The quadrupole moment Θ_xx of 1,3,4-thiadiazole from energy bounds alone

1,3,4-Thiadiazole, C₂H₂N₂S, is the planar ring S–CH–N–N–CH, numbered 1 to 5 in that order. The ring atoms lie on a circle in the yz plane, with z pointing from its centre to S1 and numbers increasing from +z towards +y, and outside bonds are radial. Its bonds, and their symmetric copies, are S1–C2 = 1.73, C2–N3 = 1.31, N3–N4 = 1.34 and C–H = 1.09 Å. Ĥ is the Coulomb Hamiltonian of 6 π electrons (38 more are frozen) in 5 orbitals: π₁² π₂² π₃² of Hartree–Fock (RHF) in cc-pVDZ, and the 2 virtual π combinations closest to the STO-3G space. Its rounded integrals define a finite-basis problem, not the continuum one. Energies are in mEh, with totals counted from E(RHF) = −583.271 Eh. The Fock levels are π₁ −598 (25% each on N3 and N4), π₂ −404 (68% on S1), π₃ −392 (33% each on C2 and C5), π₄ 179 (33% each on C2 and C5) and π₅ 290 (33% each on N3 and N4). Percentages are uncertified weights of orbitals on atoms and, below, of vectors in excitations i → a of the RHF determinant (only the largest are listed).

ψ is the lowest of 28 ¹A₁ states (in C₂v), and A is the quadrupole moment Θ_xx, ½Σq(3x² − r²) over all charges q, about the centre of nuclear charge (in ea₀²). Operators are projected on these states. Enclose ⟨A⟩ in ψ from the concavity of the lowest energy of Ĥ + λA, using a sharp floor under the second level and these trial states, found anew at each λ in fixed orbitals: Ritz vectors in the Hartree–Fock determinant's Krylov spaces. Bounds are rounded outwards. Widths are taken from the printed bounds; other table entries, intermediate steps and diagnostics use unrounded values.

As exceptions, the worked example's bounds on ⟨A⟩, its δ, each λ* and ratios quoted in the text come from the printed numbers. The Ritz bound U is rounded up, and Temple's L down.

Shell by shell, RHF gives −8.853 (nuclei and frozen electrons) + 2×1.067 (π₁) + 2×0.912 (π₂) + 2×1.713 (π₃) ≈ −1.47. A's spectrum lies between A₋ = −2.26 and A₊ = 5.55. With ψ as a trial state, the lowest ¹A₁ level of Ĥ + λ(A + 1.47) obeys E₀(λ) ≤ E₀(0) + λ(⟨A⟩ + 1.47). So ⟨A⟩ is enclosed by a Ritz bound U ≥ E₀(0) and Temple's L = E − σ²/(β − E) ≤ E₀(±λ), where E and σ are a trial state's mean energy and spread. β is the second level (at λ = 0, 55% π₂ → π₄) rounded down, and is proved by an untimed Cholesky factorization after lifting the lowest state. λ is in mEh per ea₀².

Krylov 4 (4 functions) has U = −54.835. At λ = 20, L = −53.3613 − 13.614²/(273 + 53.3613) ≈ −53.930, so ⟨A⟩ ≥ −1.47 + (−53.930 + 54.835)/20 ≈ −1.425. At λ = −20, L = −57.2708 − 9.2188²/(228 + 57.2708) ≈ −57.569, so ⟨A⟩ ≤ −1.47 + (−54.835 + 57.569)/20 ≈ −1.333.
λ | E | σ | β | L | ⟨A⟩
−100 | −79.332 | 15.1 | 102 | −80.582 | ≤ −1.212
−50 | −62.963 | 6.86 | 187 | −63.152 | ≤ −1.303
−20 | −57.271 | 9.22 | 228 | −57.569 | ≤ −1.333
−10 | −55.927 | 10.3 | 240 | −56.289 | ≤ −1.324
−5 | −55.350 | 10.9 | 246 | −55.746 | ≤ −1.287
0 | −54.835 | 11.5 | 251 | −55.266 | –
5 | −54.380 | 12.0 | 257 | −54.845 | ≥ −1.472
10 | −53.984 | 12.6 | 262 | −54.485 | ≥ −1.435
20 | −53.361 | 13.6 | 273 | −53.930 | ≥ −1.425
50 | −52.769 | 16.4 | 303 | −53.523 | ≥ −1.444
100 | −55.545 | 20.2 | 348 | −56.553 | ≥ −1.488

Summed over excited states, the uncertified curvature −E₀″(0) is χ = 2×0.363²/391 (28% π₂ → π₄) + 2×0.397²/532 (52% π₁ → π₄) + 2×0.380²/624 (40% π₃² → π₄²) + 2×0.238²/696 (31% π₂² → π₄²) + … ≈ 0.00239. If the uncertainty δ = U − L(0) = 0.431 and χ stayed constant, ±λ would give a width of 2δ/λ + χλ, which is least, 0.091, at λ* = √(0.862/0.00239) ≈ 19. Of the actual 0.092, rounding aside, about 53% comes from curvature, 31% from the errors of L and the rest from the error of U. Upper bounds E cannot replace L: doing so at λ = ±1 would claim [−1.3742, −1.3718], and miss the true −1.3758.

For each trial space, trying round λ in a range set by λ*, the excitation gap and A's spread, and with the width in units of 0.0925, the distance from RHF's −1.4683 to the uncertified true −1.3758:
trial | dimension | ms each | δ | λ* | best λ tried | lower | upper | width
RHF | 1 | <0.1 | 180 | 390 | 500, −50 | −2.3 | 3.5 | 63
Krylov 2 | 2 | 0.2 | 17 | 120 | 100, −50 | −1.63 | −0.80 | 9.0
Krylov 4 | 4 | 0.3 | 0.43 | 19 | ±20 | −1.425 | −1.333 | 0.99
Krylov 6 | 6 | 0.5 | 0.019 | 4.0 | ±5 | −1.386 | −1.366 | 0.22
Krylov 8 | 8 | 0.6 | 0.00045 | 0.61 | ±0.5 | −1.3774 | −1.3743 | 0.034

From Krylov 4 to Krylov 8, δ shrinks 960-fold and the width 30-fold. The RHF value, −1.46833, is first excluded by Krylov 4, and Krylov 8 proves that correlation in this space raises ⟨A⟩ by 0.0909 to 0.0941 ea₀². ⟨A⟩ is negative, as Krylov 2 is the first to prove. Of the uncertified shift, 0.092, changes of occupation (chiefly π₁ −0.037, π₂ −0.021, π₃ −0.080, π₄ +0.075 and π₅ +0.063) supply 0.155. The other −0.063 is off-diagonal, A_pq times the density matrix, with its largest terms from π₁–π₂ (2×0.920×(−0.0213) ≈ −0.039), π₂–π₄ (2×0.370×(−0.0254) ≈ −0.019) and π₁–π₄ (2×0.172×(−0.0199) ≈ −0.0068).